Diffusion coefficient of crowding-limited Kawasaki dynamics of a lattice gas with nearest-neighbour attraction

Each site of an infinite chain is empty (0) or holds a particle (1). Strings of adjacent sites change at these rates:
0100 ⇌ 0010: 1 both ways
0101 ⇌ 0011: 1/2 forward, 1/50 back
1100 ⇌ 1010: 1/50 forward, 1/2 back
1101 ⇌ 1011: 1/100 both ways
The equilibrium is a Markov chain along the line, in which 1 follows 0 with probability 1/6 and 0 follows 1 with probability 1/6. Particles are conserved, so there is no gap: if nothing else is conserved, hydrodynamics predicts that a wave of small wave number k relaxes at the rate Dk². Bound the Green–Kubo coefficient D.

Bounds are rounded outwards (lower ones down, upper ones up). Percentages come from the printed bounds, and the one after “at least” is rounded down.

The density is 1/2, and the particle number's variance per site is χ = (1/4)(5/3)/(1/3) = 5/4. By the Varadhan–Spohn formula, Dχ is the infimum of ΣPc(d + δG)². The sum is over the forward moves, of probability P, rate c and particle displacement d, and δG is the change in any weighted count G of local patterns. G = 0 gives Dχ ≤ (5/432) + (1/432)(1/2) + (25/432)(1/50) + (5/432)(1/100) = 121/8640, so D ≤ 121/10800.

Upper bounds. Let N count a pattern, with * for any site. Scaling one count optimally removes b²/A, where b = ΣPc·d·δG and A = ΣPc·δG². For G = N(1*11) − N(11*1), the flux Pc splits by (d, δG) as (1, −1): 961/559872, (1, 0): 103261/11197440, (1, 1): 3181/1119744, (1, 2): 505/2239488. The distinct gains from a pattern of up to 4 sites that contains no 0, alone or less its mirror image:
G | b | A | D ≤
N(1*11) | 49/62208 | 5/1944 | 0.01102
N(1*11) − N(11*1) | 49/31104 | 0.005459 | 0.01085

Lower bounds. Take other reversible rates a, of either sign, on the same moves, such that forward minus backward rates in a window equal h(window less its last site) − h(window less its first). Then ΣPa·δG = 0 for every G, and Cauchy–Schwarz gives Dχ ≥ (ΣPad)²/Σ(Pa²/c).
With each rule padded to 4 sites, take a = 77 for 0100→0010, 75 for 0101→0011, 3 for 1100→1010, 1 for 1101→1011. Then h = 77[*1*] − 74[*11] + 2[1*1] − 74[11*] + 72[111], where brackets test a pattern. So Dχ ≥ (5/4)²/(52645/432), and D ≥ 0.01025.
With each rule padded to 6 sites, take a = 79 for 001000→000100, 78 for 001001→000101, 78 for 101000→100100, 77 for 101001→100101, 50 for 001010→000110, 75 for 001011→000111, 25 for 101010→100110, 50 for 101011→100111, 2 for 011000→010100, 1 for 011001→010101, 3 for 111000→110100, 2 for 111001→110101, −1 for 011010→010110, 1 for 111011→110111, and otherwise 0. Then h = 79[**1**] − [**1*1] − 77[**11*] + 2[**111] + [*1**1] + 28[*1*1*] − 26[*1*11] − 77[*11**] + 50[*111*] + 24[*1111] + [1**1*] − [1*1**] − 24[1*1*1] + 24[1*111] − 26[11*1*] + 24[11*11] + 2[111**] + 24[111*1] + 24[1111*] − 48[11111]. So Dχ ≥ (265/216)²/(895985/7776), and D ≥ 0.01045.

Optimizing over all patterns, or all such rates, within a window:
sites | independent choices of a | D ≥ | D ≤ | seconds
2 | – | – | 0.01121 | <0.01
3 | – | – | 0.01121 | <0.01
4 | 2 | 0.01026 | 0.01085 | <0.01
5 | – | – | 0.01072 | 0.01
6 | 4 | 0.01045 | 0.01067 | 0.05
7 | – | – | 0.010643 | 0.2
8 | 10 | 0.01053 | 0.010631 | 1
10 | 32 | 0.010565 | – | 2

So 0.010565 ≤ D ≤ 0.010631, a width of 0.62% of the upper bound. The uncorrelated estimate G = 0 is too high by at least 5.3%.